Band minimum with Rashba spin–orbit coupling, in a centred rectangular lattice with plane group cm

A spin-½ particle in the infinite plane has H = p² + 0.5 p₁σy − 0.5 p₂σx + V, where p₁ and p₂ are the components of −i∇ along ∇x and across it (on the side of ∇y), and

V = −1.5 C₁ − 0.6 C₂
C₁ = cos x cos y
C₂ = sin 2y

The coordinates are the phases bᵢ·r of the conventional cell's reciprocal basis, so ∇² = ∂x² + 0.75∂y², with energies in units of ħ²b₁²/2m. Reciprocal vectors G = (h, j) have integer entries with h + j even, and |G|² = h² + 0.75j². Bound its least energy E₁ over all Bloch vectors.

Bounds are rounded outwards (lower ones down, upper ones up), and squared distances are rounded up. Percentages come from the printed numbers.

Term by term V ≥ −(1.5×1 + 0.6×1) = −2.1, and subdividing the cell proves V ≥ v = −1.83. First bound E₀, the least energy of p² + V, whose eigenfunction is positive and so fully symmetric.

function | t = p² | mean square
f₁ = 1 | 0 | 1
f₂ = cos x cos y | 1.75 | 1/4
f₃ = cos x sin y | 1.75 | 1/4
f₄ = cos 2y | 3 | 1/2
f₅ = sin 2y | 3 | 1/2
f₆ = cos 2x | 4 | 1/2
f₇ = cos 2x cos 2y | 7 | 1/4
f₈ = cos x sin 3y | 7.75 | 1/4

C₁f₁ = f₂
C₂f₁ = f₅
Vf₁ = −1.5 f₂ − 0.6 f₅
C₁f₂ = (1/4) f₁ + (1/4) f₄ + (1/4) f₆ + (1/4) f₇
C₂f₂ = (1/2) f₃ + (1/2) f₈
Vf₂ = −0.375 f₁ − 0.3 f₃ − 0.375 f₄ − 0.375 f₆ − 0.375 f₇ − 0.3 f₈

Orthogonal to f₁ and f₂, p² + V ≥ t + v ≥ 1.75 − 1.83 = −0.08. So E = −0.454 is a lower bound if the Schur complement of p² + V − E on f₁ and f₂ is nonnegative. Each other function lowers that by at most the product of its couplings over t + v − E, which leaves [[a, b], [b, c]], with
a = 0.454 − 0.18/1.624 ≥ 0.3431
c = 0.551 − 0.0225/0.374 − 0.0703125/1.624 − 0.0703125/2.624 − (9/256)/5.624 − 0.0225/6.374 ≥ 0.4109
b = −0.375
As a > 0 and ac ≥ b², E₀ ≥ −0.454. From above, f₁ + u f₂ has energy (−0.75 u + 0.4375 u²)/(1 + 0.25 u²), and u = 0.74 gives E₀ ≤ −0.277. More functions give −0.36478 ≤ E₀ ≤ −0.36477.

Without V the least energy is min [p² − 0.5 |p|] = −0.0625, so E₁ ≥ −1.8925. Multiplying the minimizing spinor plane wave by that eigenfunction gives E₁ ≤ E₀ − 0.0625 ≤ −0.4272. Completing squares, H = (p₁ + 0.25σy)² + (p₂ − 0.25σx)² − 0.125 + V. A gauge field, even a matrix one, can't bring the kinetic energy below that of the spinor's modulus, so this diamagnetic inequality gives E₁ ≥ E₀ − 0.125 ≥ −0.4898. Or give a share s of p² to the spin terms and the rest to V, and add the two parts' least energies. These rows include the best of s = 0.1, 0.2, …, 0.9:

s | spin part ≥ | lattice part ≥ | E₁ ≥
0.1 | −0.6250 | −0.4008 | −1.0258
0.3 | −0.2084 | −0.4961 | −0.7045
0.5 | −0.1250 | −0.6386 | −0.7636

V's symmetries, with the spin turned to match, and time reversal leave 1/4 of the zone, a quadrilateral with corners Γ = (0, 0), (0, 1), (7/8, 0) and (1/8, 1). Keep 82 spinor waves, and use H ≥ p² − 0.5 |p| − 1.83 on the rest, with |p| ≥ |G| − max |k|, in a Schur complement at energy 0.8, to get a lower matrix. Cut the domain into cells, and let μ be the lower matrix's least eigenvalue at k, which is at most the lowest band there. For any point c, μ − |k − c|² is concave in k, so its least value at the corners bounds the whole cell. With rounded entries, eight triangles give E₁ ≥ −0.4961:

corners | μ there | c | squared distance to c | least difference
Γ, (0, 1/2), (1/16, 1/2) | −0.4101, −0.4342, −0.4329 | (0.02, 0.28) | 0.0592, 0.0367, 0.0382 | −0.4711
Γ, (7/16, 0), (1/4, 1/4) | −0.4101, −0.4337, −0.4435 | (0.25, 0.05) | 0.0644, 0.0371, 0.0300 | −0.4745
Γ, (1/2, 1/2), (1/16, 1/2) | −0.4101, −0.3531, −0.4329 | (0.19, 0.25) | 0.0830, 0.1430, 0.0632 | −0.4961
(0, 1/2), (0, 1), (1/16, 1/2) | −0.4342, −0.2862, −0.4329 | (0.02, 0.55) | 0.0023, 0.1523, 0.0037 | −0.4385
(1/16, 1/2), (0, 1), (1/8, 1) | −0.4329, −0.2862, −0.3137 | (0.07, 0.59) | 0.0062, 0.1310, 0.1291 | −0.4428
(1/16, 1/2), (1/2, 1/2), (1/8, 1) | −0.4329, −0.3531, −0.3137 | (0.19, 0.58) | 0.0211, 0.1009, 0.1366 | −0.4540
(1/4, 1/4), (7/16, 0), (1/2, 1/2) | −0.4435, −0.4337, −0.3531 | (0.35, 0.16) | 0.0161, 0.0269, 0.1092 | −0.4623
(7/16, 0), (7/8, 0), (1/2, 1/2) | −0.4337, −0.3137, −0.3531 | (0.52, 0.13) | 0.0195, 0.1387, 0.1031 | −0.4562

Ritz's value at about (0, 0.305), found by the bisection below, gives E₁ ≤ −0.450830. The slack is the distance to the best upper bound, as a share of E₀ − E₁ ≈ 0.0861. Now bisect the worst cell repeatedly, each half keeping its parent's bound if that is better. Here the corner values and distances aren't rounded.

method | E₁ ≥ | slack | time
diamagnetic | −0.4898 | 45% | –
sharing, s = 0.3 | −0.7045 | 295% | –
two triangles | −0.6660 | 250% | 13 ms
eight triangles | −0.4946 | 51% | 69 ms
30 triangles | −0.4543 | 4.0% | 0.3 s
120 triangles | −0.450831 | 0.0012% | 1.3 s

So −0.450831 ≤ E₁ ≤ −0.450830. At Γ the band is at least −0.4101, so the minimum isn't there. The spin terms gain between 1.37 and 1.38 times what they do without V. At other couplings:

spin–orbit terms times | E₀ − E₁ | without V | a near-best k
0.5 | [0.0211, 0.0212] | 0.0156 | (0, 0.15)
1 | [0.0860, 0.0861] | 0.0625 | (0, 0.30)
1.5 | [0.1992, 0.1993] | 0.1406 | (0, 0.49)